Is there a gap in a weighted Fredkin chain?

Each site of an infinite chain has the states |u⟩, |d⟩, and H = Σhᵢ, where hᵢ acts on 3 consecutive sites as P₁ + 2P₂ + P₃, with orthogonal projectors on
P₁: |udu⟩ − |uud⟩
P₂: 2|dud⟩ − |udd⟩
P₃: the span of |duu⟩, |ddu⟩
Bound Δ, the infimum of the positive spectrum over all finite defects and domain walls between zero-energy states.

All bounds are rounded outwards (lower ones down, upper ones up). The percentage width comes from the printed bounds, as does the percentage after “at least”, which is rounded down.

The moves conserve the count N(d). Up to period 3, the repeating patterns on which no term acts are u and d.

Upper bounds. H maps a finite defect in such patterns only to other shapes and positions of it, and any positive level among these is at least Δ (z is the Bloch phase per step, tried at ±1). A search of hundreds of defects for low levels gave these examples:
- …ddd uuu… cannot move. On it H = 2.
- …ddd u ddd… only hops, in steps of 1. On it 5H = 15 − 4z − 4z⁻¹. At z = 1 this is 7/5.
- …uuu d uuu… only hops, in steps of 1. On it 2H = 4 − z − z⁻¹. At z = 1 this is 1.
- …uuu dudddddu ddd… reaches more than 1000 shapes. Keeping 3, 10, 40, 200, 1000 of them, always adding the narrowest neighbour (widths up to 8, 8, 8, 9, 11), and minimizing ⟨H²⟩/⟨H⟩, which ignores zero modes, gives Δ ≤ 3.35, 0.257, 0.203036, 0.202965, 0.202964.

On 4 sites, h₁+h₂ splits the strings on which it acts into connected classes:
uuud uudu uduu: [[1,−1,0], [−1,2,−1], [0,−1,3]]/2, characteristic polynomial (x − 1)(4x² − 8x + 1), eigenvalues (2 − √3)/2, 1, (2 + √3)/2
uudd udud: [[9,−13], [−13,21]]/10, characteristic polynomial 5x² − 15x + 1, eigenvalues (15 − √205)/10, (15 + √205)/10
uddu duud dudu: [[14,0,−8], [0,15,−5], [−8,−5,21]]/10, characteristic polynomial 10x³ − 50x² + 73x − 31, eigenvalues 0.761, 1.47, 2.77
uddd dudd ddud: [[2,−4,0], [−4,10,−4], [0,−4,13]]/5, characteristic polynomial 25x³ − 125x² + 144x − 4, eigenvalues 0.0285, 1.74, 3.23
duuu (and 1 more with this spectrum): 1
dduu: 2

On 5 sites, h₁+h₂+h₃ has these lowest classes:
uuuud uuudu uuduu uduuu: [[1,−1,0,0], [−1,2,−1,0], [0,−1,4,−1], [0,0,−1,3]]/2, characteristic polynomial (x − 1)(2x³ − 8x² + 8x − 1), eigenvalues 0.145, 1, 1.40, 2.45
uuudd uudud uuddu uduud ududu: [[9,−13,0,0,0], [−13,26,0,−5,0], [0,0,19,0,−13], [0,−5,0,20,−5], [0,0,−13,−5,26]]/10, characteristic polynomial 400x⁵ − 4000x⁴ + 14060x³ − 20360x² + 10825x − 1274, eigenvalues 0.162, 0.822, 1.90, 3.39, …
uuddd ududd uddud duudd dudud: [[9,−13,0,0,0], [−13,25,−8,0,0], [0,−8,30,0,−8], [0,0,0,19,−13], [0,0,−8,−13,37]]/10, eigenvalues 0.112, 1.13, 2.37, 3.63, …
udddu duddu dduud ddudu: [[14,−8,0,0], [−8,30,0,−8], [0,0,25,−5], [0,−8,−5,31]]/10, characteristic polynomial 50x⁴ − 500x³ + 1753x² − 2522x + 1223, eigenvalues 1.01, 2.11, 2.83, 4.05
udddd duddd ddudd dddud: [[2,−4,0,0], [−4,10,−4,0], [0,−4,15,−4], [0,0,−4,13]]/5, characteristic polynomial 25x⁴ − 200x³ + 503x² − 404x + 12, eigenvalues 0.0309, 1.63, 2.46, 3.88
duuuu (and 1 more with this spectrum): 1

Lower bounds. Let εₘ be the least nonzero level of m consecutive terms with open ends. Terms more than 2 apart commute, so their products are ≥ 0, and ‖h‖ ≤ 2. Squaring the block and adding its translates, as Knabe did, then gives Δ ≥ (mεₘ − 2² × 2)/(m − 2), which no length below makes positive. More flexibly, a semidefinite program makes Σᵢⱼhᵢhⱼ/(m − |i − j|) − γΣhᵢ/m + Y⊗1 − 1⊗Y ≥ 0 on the block, where Y acts on the excited states of m − 1 terms, within each class of strings that they connect. Over all translates Y cancels and only distant products are missing, so H² ≥ γH and Δ ≥ γ.
m | largest matrix | εₘ ≥ | in the class of | unknowns in Y | γ | seconds
3 | 5 | 0.0308 | udddd | 24 | 0.0663 | 0.04
4 | 9 | 0.0310 | uddddd | 74 | 0.1962 | 0.06
5 | 14 | 0.0310 | udddddd | 230 | 0.2007 | 0.09
6 | 28 | 0.0310 | uddddddd | 762 | 0.20270 | 0.2
7 | 48 | 0.0310 | udddddddd | 2576 | 0.202935 | 4
8 | 90 | 0.0310 | uddddddddd | – | not run | 0.07
9 | 165 | 0.0310 | udddddddddd | – | not run | 0.2

What mattered at m = 6. Each version of that inequality is limited by a worst block state (uncertified), whose products at distance 0, 1, … add up to about the best γ, in units of its energy. With Y = 0 it has 51, 26, 22, 1, <1, ≈0% of its energy on successive terms, whereas Y forces equal shares.
version | % of its energy in the leading parts of h | products by distance | γ
Y = 0 | P₁: 48, P₂: 34, P₃: 18 | 1.343, −1.040, −0.534, 0.009, 0.001, ≈0 | none
no products beyond distance 2 | P₁: 72, P₃: 17, P₂: 11 | 1.1131, −1.0379, 0.0120 | 0.0871
full | P₁: 72, P₃: 19, P₂: 9 | 1.092, −1.024, 0.032, 0.097, 0.004, 0.002 | 0.20270

So 0.202935 ≤ Δ ≤ 0.202964, a width of 0.014% of the upper bound. The level ε₉ ≤ 0.0311, with 54, 42, 4, <1, ≈0, ≈0, ≈0, ≈0, ≈0% of its energy on successive terms, lies at least 84% below Δ: the ends put it inside the bulk gap.